The order of the low levels of Li₂H₂⁶⁺ (R × 2R rectangle, R = 1.25 bohr)

Two electrons move in the continuum around fixed nuclei: Li(1), Li(2), H(1) and H(2) go round a rectangle, whose side Li(1)–Li(2) is R and whose side Li(2)–H(1) is 2R, where R = 1.25. In atomic units Ĥ = h₁ + h₂ + 1/r₁₂, with h = −∇²/2 − 3/r_Li(1) − 3/r_Li(2) − 1/r_H(1) − 1/r_H(2). Energies omit the nuclear repulsion, 1/1.25 + 9/1.25 + 2·3/2.5 + 2·3/2.795 ≈ 12.547. The point group is C2v, with Li(1) at (0, −0.63, −0.63), Li(2) at (0, 0.63, −0.63), H(1) at (0, 0.63, 1.88) and H(2) at (0, −0.63, 1.88). Levels are numbered 1¹A₁, 2¹A₁, … in each sector. How much of their order can be proved?

Bounds are rounded outwards (lower ones down, upper ones up). Gaps come from the printed numbers.

The states of h below −1.56 are counted by the eigenvalues above 1 of its Birman–Schwinger kernel. Expanding that in 2024 Sturmians, with a bound on the rest, shows that eigenvalue number 28 is at most 0.979, so there are only 27: 11×a₁ + 7×b₂ + 6×b₁ + 3×a₂. Gaussian orbitals |i⟩ approximate those, and 4×a₁ + b₁ + 2×b₂ + a₂ more allow for correlation. Bounds on their residuals prove h ≥ Σ eᵢ|i⟩⟨i| − 1.56(1 − P), where P projects on all 35. These are the main ones used below, with their radius about the centre of charge, their mean inverse distance from each kind of centre (which shows where they sit) and their e:

orbital | √⟨r²⟩ | ⟨1/r_Li(1)⟩ | ⟨1/r_H(1)⟩ | e
1a₁ | 0.968 | 1.89 | 0.38 | −8.150
1b₂ | 1.05 | 2.03 | 0.38 | −7.053
2a₁ | 1.35 | 0.78 | 0.64 | −4.226
1b₁ | 1.38 | 0.89 | 0.38 | −3.982
3a₁ | 1.9 | 0.67 | 0.69 | −3.550
4a₁ | 1.7 | 0.89 | 0.40 | −3.278
2b₂ | 1.8 | 0.64 | 0.59 | −3.142

Without repulsion a configuration has its bare energy, the sum of its e. A state with an electron outside P is only known to lie above −8.150 − 1.56 = −9.710, a ceiling on every bound from these orbitals. Bazley's projection restores part of the repulsion: by Cauchy–Schwarz, 1/r₁₂ is at least the operator that is (Q r₁₂ Q)⁻¹ on a set Q of configurations and 0 elsewhere, so that replacement lowers every level. Here Q holds all 1225 products, and the true Ĥ in the same space gives upper bounds (35 s). Each gap is relative to the level's distance below the one-electron ion at −8.145.

level | leading configuration (uncertified) | its bare energy | lower | upper | gap
1¹A₁ | (1a₁)² 94% | −8.150 − 8.150 = −16.300 | −15.102 | −15.038 | 0.93%
1³B₂ | 1a₁ 1b₂ over 99% | −8.150 − 7.053 = −15.203 | −14.402 | −14.379 | 0.37%
1¹B₂ | 1a₁ 1b₂ 97% | −8.150 − 7.053 = −15.203 | −13.563 | −13.376 | 3.6%
2¹A₁ | (1b₂)² 92% | −7.053 − 7.053 = −14.106 | −12.822 | −12.678 | 3.2%
1³A₁ | 1a₁ 2a₁ 93% | −8.150 − 4.226 = −12.376 | −11.733 | −11.717 | 0.45%
3¹A₁ | 1a₁ 2a₁ 87% | −8.150 − 4.226 = −12.376 | −11.682 | −11.652 | 0.86%
1³B₁ | 1a₁ 1b₁ 98% | −8.150 − 3.982 = −12.132 | −11.376 | −11.352 | 0.75%
1¹B₁ | 1a₁ 1b₁ 96% | −8.150 − 3.982 = −12.132 | −11.280 | −11.230 | 1.6%
2³A₁ | 1a₁ 3a₁ 90% | −8.150 − 3.550 = −11.700 | −11.104 | −11.082 | 0.75%
4¹A₁ | 1a₁ 3a₁ 83% | −8.150 − 3.550 = −11.700 | −11.035 | −10.991 | 1.5%
3³A₁ | 1a₁ 4a₁ 59% | −8.150 − 3.278 = −11.428 | −10.804 | −10.785 | 0.72%
2¹B₂ | 1a₁ 2b₂ 73% | −8.150 − 3.142 = −11.292 | −10.789 | −10.771 | 0.69%
2³B₂ | 1a₁ 2b₂ 85% | −8.150 − 3.142 = −11.292 | −10.783 | −10.765 | 0.69%
5¹A₁ | 1a₁ 4a₁ 47% | −8.150 − 3.278 = −11.428 | −10.744 | −10.708 | 1.4%

The same calculation puts every other level at −10.627 or above, so exactly 8·1 + 6·3 = 26 states lie lower, counting each level's spin and spatial degeneracy. The proved order is 1¹A₁ < 1³B₂ < 1¹B₂ < 2¹A₁ < 1³A₁ < 3¹A₁ < 1³B₁ < 1¹B₁ < 2³A₁ < 4¹A₁ < {3³A₁, 2¹B₂, 2³B₂} < 5¹A₁, with chains of overlapping enclosures in braces. Within braces, 3³A₁ lies below 2³B₂.

Separate Temple–Lehmann bounds with correlated Gaussians, listed only where they beat Bazley's and at least halve the gap, narrow 1¹A₁ to [−15.0423945, −15.0423815], 1³B₂ to [−14.3804358, −14.3804165], 1¹B₂ to [−13.3929186, −13.3928977], 1³A₁ to [−11.7226, −11.7183] and 2³A₁ to [−11.0947, −11.0847].

Where one configuration makes up at least half of both a triplet and a singlet of the same symmetry, the best of these enclosures test Hund's rule. The means are those of the pure configuration in each spin:

configuration | levels | ⟨r₁₂⟩ | ⟨1/r₁₂⟩ | singlet − triplet | lower level
1a₁ 1b₂ | 1³B₂, 1¹B₂ | 1.35, 0.700 | 0.823, 1.94 | [0.9874979, 0.9875381] | triplet
1a₁ 2a₁ | 1³A₁, 3¹A₁ | 1.67, 1.57 | 0.710, 0.835 | [0.0363, 0.0706] | triplet
1a₁ 1b₁ | 1³B₁, 1¹B₁ | 1.45, 1.31 | 0.806, 0.976 | [0.072, 0.146] | triplet
1a₁ 3a₁ | 2³A₁, 4¹A₁ | 2.00, 1.95 | 0.613, 0.706 | [0.0497, 0.1037] | triplet
1a₁ 2b₂ | 2³B₂, 2¹B₂ | 2.06, 2.05 | 0.575, 0.626 | [−0.024, 0.012] | undecided